Rydberg blockade on a 7×4 array, at detuning Δ = −1

28 atoms sit on a square grid of spacing 1:
  1  2  3  4
  5  6  7  8
  9 10 11 12
 13 14 15 16
 17 18 19 20
 21 22 23 24
 25 26 27 28
A radius of 1.6 blockades 81 pairs. No such pair may be doubly excited. In units of half the Rabi frequency, H = −Σ σˣᵢ − Δk on the allowed configurations, where k counts excited atoms and Δ = −1. Bound the lowest energy E₀.

Bounds, including those on Hψ/ψ, ⟨k⟩ and the cliques' levels, are rounded outwards (lower ones down, upper ones up). Widths come from the printed bounds.

Keeping the blockade only inside the cliques {1,2,5,6}, {3,4}, {7,8,11,12}, {9,10,13,14}, {15,16,19,20}, {17,18}, {21,22,25,26}, {23,24,27,28} enlarges the space, which can only lower the energy. Each clique is then a superatom whose drive grows as √size, with lowest level −(−1 + √(1 + 4×4))/2 > −1.562 and −(−1 + √(1 + 4×2))/2 = −1, so E₀ ≥ −6×1.562 − 2×1 = −11.372.

Off-diagonal elements are ≤ 0, so E₀ ≥ min Hψ/ψ for any ψ > 0 (Barta). The N(k) configurations with k excitations leave at most F(k) atoms free to be excited. Take ψ = 0.41ᵏ. Then Hψ/ψ (last column) is lowest for an excited set that leaves the most free:
k | N | such a set | its free atoms | F | −k/0.41 + k − 0.41F ≥
0 | 1 | {} | {1…28} | 28 | −11.48
1 | 28 | {1} | {3,4,7…28} | 24 | −11.28
2 | 297 | {1,3} | {9…28} | 20 | −11.08
3 | 1530 | {1,3,9} | {11,12,15…28} | 16 | −10.88
4 | 4103 | {1,9,17,25} | {3,4,7,8,11,12,15,16,19,20,23,24,27,28} | 14 | −11.5
5 | 5670 | {1,3,9,17,25} | {11,12,15,16,19,20,23,24,27,28} | 10 | −11.3
6 | 3698 | {1,3,9,11,17,25} | {19,20,23,24,27,28} | 6 | −11.1
7 | 926 | {1,3,9,11,17,19,25} | {27,28} | 2 | −10.9
8 | 81 | {1,3,9,11,17,19,25,27} | {} | 0 | −11.52
So this ψ gives E₀ ≥ −11.52. From above, ψ = 0.35ᵏ weights the rows by N×0.1225ᵏ, mostly k = 0 (7.8%), k = 1 (26.8%), k = 2 (34.8%), k = 3 (22.0%), k = 4 (7.2%) and k = 5 (1.2%). The unrounded weights give ⟨k⟩ ≥ 1.980, so E₀ ≤ −(−1 + 2/0.35)⟨k⟩ ≤ −9.33.

Now let ψ be any function of k. Barta gives E₀ ≥ −11.17 if every ratio r(k) = ψ(k+1)/ψ(k) has F(k)r(k) ≤ 11.17 + k − k/r(k−1). Rounding each down:
  r(0) = 11.17/28 → 0.398
  r(1) = (11.17 + 1 − 1/0.398)/24 → 0.402
  r(2) = (11.17 + 2 − 2/0.402)/20 → 0.409
  r(3) = (11.17 + 3 − 3/0.409)/16 → 0.427
  r(4) = (11.17 + 4 − 4/0.427)/14 → 0.414
  r(5) = (11.17 + 5 − 5/0.414)/10 → 0.409
  r(6) = (11.17 + 6 − 6/0.409)/6 → 0.416
  r(7) = (11.17 + 7 − 7/0.416)/2 → 0.671
and finally 11.17 + 8 − 8/0.671 ≈ 7.2 ≥ 0. This is a tridiagonal eigenproblem with squared off-diagonals (k+1)F(k) = 28, 48, 60, 64, 70, 60, 42, 16. Rayleigh's upper bound replaces F(k) by its mean (k+1)N(k+1)/N(k), giving 28, 2²×297/28 ≈ 42.4, 3²×1530/297 ≈ 46.4, 4²×4103/1530 ≈ 42.9, 5²×5670/4103 ≈ 34.5, 6²×3698/5670 ≈ 23.5, 7²×926/3698 ≈ 12.3, 8²×81/926 ≈ 5.60.

Or each excited atom brings its own factor:
atoms | neighbours | factor | true occupation ≈
1, 4, 25, 28 | 1: {2,5,6} | 0.42 | 0.14
2, 3, 26, 27 | 2: {1,3,5,6,7} | 0.42 | 0.08
5, 8, 21, 24 | 5: {1,2,6,9,10} | 0.35 | 0.07
9, 12, 17, 20 | 9: {5,6,10,13,14} | 0.42 | 0.10
13, 16 | 13: {9,10,14,17,18} | 0.35 | 0.08
6, 7, 22, 23 | 6: {1,2,3,5,7,9,10,11} | 0.35 | 0.04
10, 11, 18, 19 | 10: {5,6,7,9,11,13,14,15} | 0.42 | 0.05
14, 15 | 14: {9,10,11,13,15,17,18,19} | 0.35 | 0.04
Of the 16,334 configurations, none is worse than the first of these three:
  {5,7,13,15,21,23} excited, none free: 6 − 6/0.35 ≥ −11.143
  {5,7,13,16,21,23} excited, none free: 6 − 6/0.35 ≥ −11.143
  {5,8,13,15,21,23} excited, none free: 6 − 6/0.35 ≥ −11.143
So E₀ ≥ −11.143, against −11.52 with one factor.

Barta's and Rayleigh's bounds, each optimized separately, with parameters counted after symmetry and widths relative to the 9.4848 that driving provably gains:
  ψ(k), from the two tridiagonal eigenvalues (8 parameters): [−11.1601, −9.3477], 19%
  a factor per excited atom (8 parameters): [−10.9827, −9.4656], 16%
  × a function of k (15 parameters, 0.2 s): [−10.2788, −9.4694], 8.5%
  × a factor per free atom (22 parameters, 0.6 s): [−9.5914, −9.4842], 1.1%
  × pair factors at distance 2 in the blockade graph (47 parameters, 3 s): [−9.5419, −9.4844], 0.61%
  eigenvector (all 16,334 configurations): [−9.4849, −9.4848]

Eigenvectors also give E₀ ≥ −8.9729 at Δ = −1.25 and −10.043 at −0.75. By concavity in Δ, the ground state's ⟨k⟩ lies between 4(9.4848 − 8.9729) = 2.0476 and 4(10.043 − 9.4848) = 2.2328.